From DQ towards DQG, one inequality at a time: the borylmethyl radical (H₂BCH₂), (5e, 6o)

The model geometry is planar C2v, with these bond lengths in Å: B–C 1.54; C–H1, C–H2 1.09; B–H3, B–H4 1.20. Angles: H1–C–B 123°, H3–B–C 120°. H is the Coulomb Hamiltonian of 5 electrons in the 6 natural orbitals of a ²B₁ CASSCF/def2-SVP solution, with 5 inner orbitals (4 a₁, 1 b₂) kept full. This finite model is defined by its integrals in double precision, and its lower bounds say nothing about the continuum.

Orbitals (C2v labels; main atomic weights; outer means beyond the valence shells):
1 (a₁): σ(C–H); H1/H2 1s 44%, C 2s 27%
2 (b₂): σ(C–H); C 2p 55%, H1/H2 1s 44%
3 (b₁): π(B–C); C 2p 82%, B 2p 17%
4 (a₁): σ*(C–H); H1/H2 1s 53%, C 2s 28%
5 (b₂): σ*(C–H); H1/H2 1s 52%, C 2p 38%
6 (b₁): partly outer C p

The determinant Φ with occupations |221000⟩ and unpaired spins up lies at −64.7740 hartree. E is H's lowest doublet eigenvalue, in millihartree (mEh) from there, and −E will be called the correlation energy. Starting from the DQ lower bound, how much does each short violated inequality of type G buy?

Energy bounds are rounded outwards (lower ones down, upper ones up). The gaps and percentages that follow come from the printed numbers.

⟨H⟩ is linear in the one- and two-electron density matrices (the moments), so its minimum under conditions that every state obeys is a lower bound, here certified in interval arithmetic. The minimizing moments are called the optimum. With annihilators a, occupations n = a†a and their total N, ⟨B†B⟩ ≥ 0 for any linear combination B of monomials aa (D), a†a† (Q) or a†a (G). With S_z = S = 1/2, the sum rules are ⟨X(N↑ − 3)⟩ = ⟨X(N↓ − 2)⟩ = ⟨XS₊⟩ = 0 for X = 1 or a†a.

Full CI (54 ²B₁ functions) gives a state Ψ with the leading weights |221000⟩ 0.976, |111110⟩ 0.0073, |201020⟩ 0.0038, |021200⟩ 0.0034, |120101⟩ 0.0024, |210011⟩ 0.0024 and occupations 1.980, 1.979, 0.995, 0.022, 0.019, 0.005. Ψ proves E ≤ −44.42 and is numerically exact, so a lower bound's gap to that is its own slack. DQ gives E ≥ −144.2, a gap of 225% of the correlation energy, and DQG gives E ≥ −46.62 (5.0%, in 0.2 s). Each step below finds a few monomials that expose a violation in the last optimum, imposes the condition on all their combinations (a small block of its matrix), and minimizes again. Progress is given as a share of the way from DQ to DQG. Moments are uncertified, and those of the DQ optimum include the occupations 1.937, 1.936, 0.971, 0.062, 0.062, 0.032.

Step 1. The optimum violates G on orbitals 1, 2 [σ(C–H)] and 4, 5 [σ*(C–H)]. Take B₁ = a†₄↑a₁↑, B₂ = a†₅↑a₂↑ and B₃ = a†₂↓a₅↓.
rounded mean of | Ψ | DQ
B₁†B₁ = n₁↑(1−n₄↑) = n₁↑ − n₁↑n₄↑ | 0.987 | 0.969
B₂†B₂ = n₂↑(1−n₅↑) = n₂↑ − n₂↑n₅↑ | 0.988 | 0.969
B₃†B₃ = (1−n₂↓)n₅↓ = n₅↓ − n₂↓n₅↓ | 0.008 | 0.031
B₁†B₂ = a†₁↑a₄↑a†₅↑a₂↑ = −a†₁↑a†₅↑a₄↑a₂↑ | 0.007 | 0.000
B₁†B₃ = a†₁↑a₄↑a†₂↓a₅↓ = a†₁↑a†₂↓a₅↓a₄↑ | −0.048 | −0.176
B₂†B₃ = a†₂↑a₅↑a†₂↓a₅↓ = a†₂↑a†₂↓a₅↓a₅↑ | −0.062 | −0.177
For B = B₁ + B₂ + 4B₃, the last column gives ⟨B†B⟩ = 0.969 + 0.969 + 16×0.031 + 2×0.000 − 8×0.176 − 8×0.177 = −0.390, against 1.237 in Ψ. Then E ≥ −133.6, up by 10.6, and 11% of the way.

Step 2. The optimum violates G on orbitals 1, 2 [σ(C–H)], 3 [π(B–C)], 4, 5 [σ*(C–H)] and 6 [partly outer C p]. Take B₁ = a†₆↑a₃↑, B₂ = a†₁↑a₄↑ and B₃ = a†₂↓a₅↓.
rounded mean of | Ψ | after step 1
B₁†B₁ = n₃↑(1−n₆↑) = n₃↑ − n₃↑n₆↑ | 0.993 | 0.970
B₂†B₂ = (1−n₁↑)n₄↑ = n₄↑ − n₁↑n₄↑ | 0.007 | 0.030
B₃†B₃ = (1−n₂↓)n₅↓ = n₅↓ − n₂↓n₅↓ | 0.008 | 0.029
B₁†B₂ = a†₃↑a₆↑a†₁↑a₄↑ = a†₁↑a†₃↑a₆↑a₄↑ | −0.024 | −0.169
B₁†B₃ = a†₃↑a₆↑a†₂↓a₅↓ = a†₂↓a†₃↑a₆↑a₅↓ | −0.039 | −0.196
B₂†B₃ = a†₄↑a₁↑a†₂↓a₅↓ = −a†₂↓a†₄↑a₅↓a₁↑ | 0.002 | −0.009
For B = B₁ + 2B₂ + 2B₃, the last column gives ⟨B†B⟩ = 0.970 + 4×0.030 + 4×0.029 − 4×0.169 − 4×0.196 − 8×0.009 = −0.326, against 0.817 in Ψ. Then E ≥ −126.4, up by 7.2, and 18% of the way.

Step 3. The optimum violates G on orbitals 1, 2 [σ(C–H)], 3 [π(B–C)], 4, 5 [σ*(C–H)] and 6 [partly outer C p]. Take B₁ = a†₅↑a₂↑, B₂ = a†₁↑a₄↑ and B₃ = a†₃↑a₆↑.
rounded mean of | Ψ | after step 2
B₁†B₁ = n₂↑(1−n₅↑) = n₂↑ − n₂↑n₅↑ | 0.988 | 0.973
B₂†B₂ = (1−n₁↑)n₄↑ = n₄↑ − n₁↑n₄↑ | 0.007 | 0.027
B₃†B₃ = (1−n₃↑)n₆↑ = n₆↑ − n₃↑n₆↑ | 0.005 | 0.027
B₁†B₂ = a†₂↑a₅↑a†₁↑a₄↑ = a†₁↑a†₂↑a₅↑a₄↑ | −0.015 | −0.160
B₁†B₃ = a†₂↑a₅↑a†₃↑a₆↑ = a†₂↑a†₃↑a₆↑a₅↑ | −0.030 | −0.160
B₂†B₃ = a†₄↑a₁↑a†₃↑a₆↑ = −a†₃↑a†₄↑a₆↑a₁↑ | 0.005 | −0.004
For B = B₁ + 3B₂ + 3B₃, the last column gives ⟨B†B⟩ = 0.973 + 9×0.027 + 9×0.027 − 6×0.160 − 6×0.160 − 18×0.004 = −0.533, against 0.916 in Ψ. Then E ≥ −120.5, up by 5.9, and 24% of the way.

Step 4. The optimum violates G on orbitals 1, 2 [σ(C–H)] and 4, 5 [σ*(C–H)]. Take B₁ = a†₄↓a₁↓, B₂ = a†₂↓a₅↓ and B₃ = a†₂↑a₅↑.
rounded mean of | Ψ | after step 3
B₁†B₁ = n₁↓(1−n₄↓) = n₁↓ − n₁↓n₄↓ | 0.986 | 0.975
B₂†B₂ = (1−n₂↓)n₅↓ = n₅↓ − n₂↓n₅↓ | 0.008 | 0.026
B₃†B₃ = (1−n₂↑)n₅↑ = n₅↑ − n₂↑n₅↑ | 0.007 | 0.015
B₁†B₂ = a†₁↓a₄↓a†₂↓a₅↓ = a†₁↓a†₂↓a₅↓a₄↓ | −0.013 | −0.155
B₁†B₃ = a†₁↓a₄↓a†₂↑a₅↑ = a†₁↓a†₂↑a₅↑a₄↓ | −0.048 | −0.148
B₂†B₃ = a†₅↓a₂↓a†₂↑a₅↑ = −a†₂↑a†₅↓a₅↑a₂↓ | 0.002 | −0.001
For B = B₁ + 3B₂ + 3B₃, the last column gives ⟨B†B⟩ = 0.975 + 9×0.026 + 9×0.015 − 6×0.155 − 6×0.148 − 18×0.001 = −0.492, against 0.791 in Ψ. Then E ≥ −116.2, up by 4.3, and 29% of the way.

Step 5. The optimum violates G on orbitals 1 [σ(C–H)], 3 [π(B–C)], 4 [σ*(C–H)] and 6 [partly outer C p]. Take B₁ = a†₄↑a₁↑, B₂ = a†₆↑a₃↑ and B₃ = a†₁↓a₄↓.
rounded mean of | Ψ | after step 4
B₁†B₁ = n₁↑(1−n₄↑) = n₁↑ − n₁↑n₄↑ | 0.987 | 0.975
B₂†B₂ = n₃↑(1−n₆↑) = n₃↑ − n₃↑n₆↑ | 0.993 | 0.973
B₃†B₃ = (1−n₁↓)n₄↓ = n₄↓ − n₁↓n₄↓ | 0.008 | 0.023
B₁†B₂ = a†₁↑a₄↑a†₆↑a₃↑ = −a†₁↑a†₆↑a₄↑a₃↑ | 0.005 | 0.010
B₁†B₃ = a†₁↑a₄↑a†₁↓a₄↓ = a†₁↑a†₁↓a₄↓a₄↑ | −0.059 | −0.143
B₂†B₃ = a†₃↑a₆↑a†₁↓a₄↓ = a†₁↓a†₃↑a₆↑a₄↓ | −0.040 | −0.161
For B = B₁ + B₂ + 5B₃, the last column gives ⟨B†B⟩ = 0.975 + 0.973 + 25×0.023 + 2×0.010 − 10×0.143 − 10×0.161 = −0.497, against 1.200 in Ψ. Then E ≥ −109.9, up by 6.3, and 35% of the way.

Step 6. The optimum violates G on orbitals 1, 2 [σ(C–H)], 3 [π(B–C)], 4, 5 [σ*(C–H)] and 6 [partly outer C p]. Take B₁ = a†₅↓a₂↓, B₂ = a†₃↑a₆↑ and B₃ = a†₁↓a₄↓.
rounded mean of | Ψ | after step 5
B₁†B₁ = n₂↓(1−n₅↓) = n₂↓ − n₂↓n₅↓ | 0.987 | 0.967
B₂†B₂ = (1−n₃↑)n₆↑ = n₆↑ − n₃↑n₆↑ | 0.005 | 0.023
B₃†B₃ = (1−n₁↓)n₄↓ = n₄↓ − n₁↓n₄↓ | 0.008 | 0.022
B₁†B₂ = a†₂↓a₅↓a†₃↑a₆↑ = a†₂↓a†₃↑a₆↑a₅↓ | −0.039 | −0.140
B₁†B₃ = a†₂↓a₅↓a†₁↓a₄↓ = a†₁↓a†₂↓a₅↓a₄↓ | −0.013 | −0.117
B₂†B₃ = a†₆↑a₃↑a†₁↓a₄↓ = −a†₁↓a†₆↑a₄↓a₃↑ | 0.003 | −0.006
For B = B₁ + 3B₂ + 3B₃, the last column gives ⟨B†B⟩ = 0.967 + 9×0.023 + 9×0.022 − 6×0.140 − 6×0.117 − 18×0.006 = −0.278, against 0.846 in Ψ. Then E ≥ −108.9, up by 1.0, and 36% of the way.

Step 7. The optimum violates G on orbitals 4, 5 [σ*(C–H)]. Take B₁ = a†₅↓a₄↓ and B₂ = a†₄↑a₅↑.
rounded mean of | Ψ | after step 6
B₁†B₁ = n₄↓(1−n₅↓) = n₄↓ − n₄↓n₅↓ | 0.010 | 0.003
B₂†B₂ = (1−n₄↑)n₅↑ = n₅↑ − n₄↑n₅↑ | 0.009 | 0.001
B₁†B₂ = a†₄↓a₅↓a†₄↑a₅↑ = a†₄↑a†₄↓a₅↓a₅↑ | 0.004 | 0.012
In the last column the cross term's size exceeds the Cauchy–Schwarz limit √(0.003×0.001) = 0.002. For B = B₁ − B₂, ⟨B†B⟩ = 0.003 + 0.001 − 2×0.012 = −0.020, against 0.011 in Ψ. Then E ≥ −108.0, up by 0.9, and 37% of the way.

Step 8. The optimum violates G on orbitals 2 [σ(C–H)], 3 [π(B–C)], 5 [σ*(C–H)] and 6 [partly outer C p]. Take B₁ = a†₅↑a₂↑, B₂ = a†₃↑a₆↑ and B₃ = a†₂↓a₅↓.
rounded mean of | Ψ | after step 7
B₁†B₁ = n₂↑(1−n₅↑) = n₂↑ − n₂↑n₅↑ | 0.988 | 0.978
B₂†B₂ = (1−n₃↑)n₆↑ = n₆↑ − n₃↑n₆↑ | 0.005 | 0.024
B₃†B₃ = (1−n₂↓)n₅↓ = n₅↓ − n₂↓n₅↓ | 0.008 | 0.023
B₁†B₂ = a†₂↑a₅↑a†₃↑a₆↑ = a†₂↑a†₃↑a₆↑a₅↑ | −0.030 | −0.131
B₁†B₃ = a†₂↑a₅↑a†₂↓a₅↓ = a†₂↑a†₂↓a₅↓a₅↑ | −0.062 | −0.118
B₂†B₃ = a†₆↑a₃↑a†₂↓a₅↓ = −a†₂↓a†₆↑a₅↓a₃↑ | 0.004 | −0.006
For B = B₁ + 3B₂ + 3B₃, the last column gives ⟨B†B⟩ = 0.978 + 9×0.024 + 9×0.023 − 6×0.131 − 6×0.118 − 18×0.006 = −0.201, against 0.625 in Ψ. Then E ≥ −107.0, up by 1.0, and 38% of the way.

Step 9. The optimum violates G on orbitals 1, 2 [σ(C–H)], 3 [π(B–C)], 4, 5 [σ*(C–H)] and 6 [partly outer C p]. Take B₁ = a†₄↑a₁↑, B₂ = a†₃↑a₆↑ and B₃ = a†₂↑a₅↑.
rounded mean of | Ψ | after step 8
B₁†B₁ = n₁↑(1−n₄↑) = n₁↑ − n₁↑n₄↑ | 0.987 | 0.976
B₂†B₂ = (1−n₃↑)n₆↑ = n₆↑ − n₃↑n₆↑ | 0.005 | 0.022
B₃†B₃ = (1−n₂↑)n₅↑ = n₅↑ − n₂↑n₅↑ | 0.007 | 0.022
B₁†B₂ = a†₁↑a₄↑a†₃↑a₆↑ = a†₁↑a†₃↑a₆↑a₄↑ | −0.024 | −0.125
B₁†B₃ = a†₁↑a₄↑a†₂↑a₅↑ = a†₁↑a†₂↑a₅↑a₄↑ | −0.015 | −0.128
B₂†B₃ = a†₆↑a₃↑a†₂↑a₅↑ = −a†₂↑a†₆↑a₅↑a₃↑ | 0.005 | −0.007
For B = B₁ + 3B₂ + 3B₃, the last column gives ⟨B†B⟩ = 0.976 + 9×0.022 + 9×0.022 − 6×0.125 − 6×0.128 − 18×0.007 = −0.272, against 0.951 in Ψ. Then E ≥ −105.7, up by 1.3, and 39% of the way.

Step 10. The optimum violates G on orbitals 1, 2 [σ(C–H)]. Take B₁ = a†₁↓a₂↓ and B₂ = a†₁↑a₂↑.
rounded mean of | Ψ | after step 9
B₁†B₁ = (1−n₁↓)n₂↓ = n₂↓ − n₁↓n₂↓ | 0.011 | 0.007
B₂†B₂ = (1−n₁↑)n₂↑ = n₂↑ − n₁↑n₂↑ | 0.009 | 0.002
B₁†B₂ = a†₂↓a₁↓a†₁↑a₂↑ = −a†₁↑a†₂↓a₂↑a₁↓ | 0.003 | 0.010
In the last column the cross term's size exceeds the Cauchy–Schwarz limit √(0.007×0.002) = 0.004. For B = B₁ − B₂, ⟨B†B⟩ = 0.007 + 0.002 − 2×0.010 = −0.011, against 0.014 in Ψ. Then E ≥ −105.5, up by 0.2, and 40% of the way.

Some later steps, taken in the same way:
step | type | the block's lowest eigenvalue | E ≥ | of the way | gap over −E
15 | G | −0.0075 | −102.2 | 43% | 130%
20 | G | −0.0051 | −101.1 | 44% | 128%
30 | G | −0.0046 | −100.3 | 45% | 126%
40 | G | −0.0023 | −99.8 | 46% | 125%

At step 10, withdrawing the block of step 1, 2, 3, 4, 5, 6, 7, 8, 9 or 10 would cost 3.2, 3.7, 1.4, 3.7, 5.1, 0.7, 0.7, 2.0, 1.3 or 0.2 mEh. After step 40, the whole matrix still has an eigenvalue of −0.14 in G.